Ground state of a quantum graph with one independent loop and four Dirichlet ends

The wires are CF, DK, DO, HO, JO of length 1; BD, CE, EG, EH, KL, KM, FO of length 2; AB, BC, FI, HJ, JK, KN of length 4. On each, the Hamiltonian is −d²/dx². At an end marked O, ψ = 0. At the vertices A to N, ψ is continuous and its outgoing slopes add up to zero. Bound the lowest level λ₁.

Bounds are rounded outwards (lower ones down, upper ones up), and the tabulated energies are rounded up. Gaps come from the printed bounds.

The total length is 43, and cutting AB, EG, FI, KL, KM or KN would isolate a part from O, so rearrangement onto an interval with one free end gives λ₁ ≥ π²/7396 ≥ 0.00133.

The torsion function w solves −w″ = 1. Its vertex values, named after the vertices, obey Σ(own − neighbour's)/ℓ = Σℓ/2, summed over a vertex's wires, of lengths ℓ:

A − B = 8
−A + 4B − C − 2D = 20
−B + 7C − 2E − 4F = 14
−B + 5D − 2K = 4
−C + 3E − G − H = 6
−4C + 7F − I = 14
−E + G = 2
−2E + 7H − J = 14
−F + I = 8
−H + 6J − K = 18
−4D − J + 10K − 2L − 2M − N = 26
−K + L = 2
−K + M = 2
−K + N = 8

So (A, B, C, D, E, F, G, H, I, J, K, L, M, N) = (23965, 18389, 14981, 10335, 13274, 12543, 14668, 5991, 18119, 5631, 15249, 16643, 16643, 20825)/697.

wire | ℓ | w, with x from the first end | maximum | ∫w | ∫w²
AB | 4 | 23965/697 − x²/2 | 34.38 at A | 126.87 | 4046.5
BC | 4 | 18389/697 + 542x/697 − x²/2 | 26.69 at x = 542/697 | 101.09 | 2564.0
BD | 2 | 18389/697 − 3330x/697 − x²/2 | 26.38 at B | 41.88 | 899.2
CE | 2 | 14981/697 − 313x/1394 − x²/2 | 21.49 at C | 41.20 | 850.0
CF | 1 | 14981/697 − 4179x/1394 − x²/2 | 21.49 at C | 19.83 | 394.2
DK | 1 | 10335/697 + 10525x/1394 − x²/2 | 897/41 at K | 18.44 | 344.0
EG | 2 | 13274/697 + 2x − x²/2 | 21.04 at G | 40.76 | 831.2
EH | 2 | 13274/697 − 5889x/1394 − x²/2 | 19.04 at E | 28.31 | 418.9
FI | 4 | 12543/697 + 4x − x²/2 | 26.00 at I | 93.32 | 2199.7
HJ | 4 | 5991/697 + 1304x/697 − x²/2 | 10.35 at x = 1304/697 | 38.68 | 375.6
JK | 4 | 5631/697 + 7597x/1394 − x²/2 | 897/41 at K | 65.25 | 1129.2
KL | 2 | 897/41 + 2x − x²/2 | 979/41 at L | 46.42 | 1078.2
KM | 2 | 897/41 + 2x − x²/2 | 979/41 at M | 46.42 | 1078.2
KN | 4 | 897/41 + 4x − x²/2 | 1225/41 at N | 108.85 | 2984.6
DO | 1 | 10335/697 − 19973x/1394 − x²/2 | 14.83 at D | 7.50 | 74.5
FO | 2 | 12543/697 − 11149x/1394 − x²/2 | 18.00 at F | 18.66 | 228.2
HO | 1 | 5991/697 − 11285x/1394 − x²/2 | 8.595 at H | 4.38 | 25.4
JO | 1 | 5631/697 − 10565x/1394 − x²/2 | 8.079 at J | 4.12 | 22.4

For a positive function, the least value of −w″/w is a lower bound (Barta), so λ₁ ≥ 1/max w ≥ 0.02908. As a trial state, w gives λ₁ ≤ ∫w/∫w² ≈ 852.0/19544, at most 0.04360.

Grounding one more vertex (ψ = 0 there) gives a lowest level of at most λ₂. The new torsion function peaks at 27.08 for A, 23.27 for B, 27.45 for C, 23.58 for D, 30.23 for E, 28.80 for F, 32.29 for G, 32.99 for H, 32.39 for I, 33.27 for J, 26.63 for K, 30.96 for L, 30.96 for M and 31.70 for N. With B grounded it has A = 8, C = 70148/5359, D = 37012/5359, E = 75175/5359, F = 66415/5359, G = 85893/5359, H = 37330/5359, I = 109287/5359, J = 35934/5359, K = 81812/5359, L = 92530/5359, M = 92530/5359, N = 124684/5359 and peaks at N, so Barta gives λ₂ ≥ 0.0429.

The energy of w is 852.0/19544 ≈ 0.04359, and its variance is 43/19544 − 0.04359² ≈ 0.000300. Temple's inequality needs λ₂ above that energy, so 0.0429 is of no use with w. Each further step solves −v″ = w and replaces w by v. The table gives its energy and variance, and Temple's bound both with λ₂ ≥ 0.0429 and with λ₂ ≥ 0.0664, which an exact count of levels proves.

step | upper | variance | lower, with 0.0429 | with 0.0664 | smaller gap/upper | time so far
1 | 0.04360 | 0.000300 | no bound | 0.03044 | 30% | <1 ms
2 | 0.042163 | 1.404×10⁻⁵ | 0.02311 | 0.04158 | 1.4% | 3 ms
3 | 0.041989 | 2.15×10⁻⁶ | 0.039628 | 0.041900 | 0.21% | 5 ms
4 | 0.041955 | 4.41×10⁻⁷ | 0.041488 | 0.041936 | 0.045% | 9 ms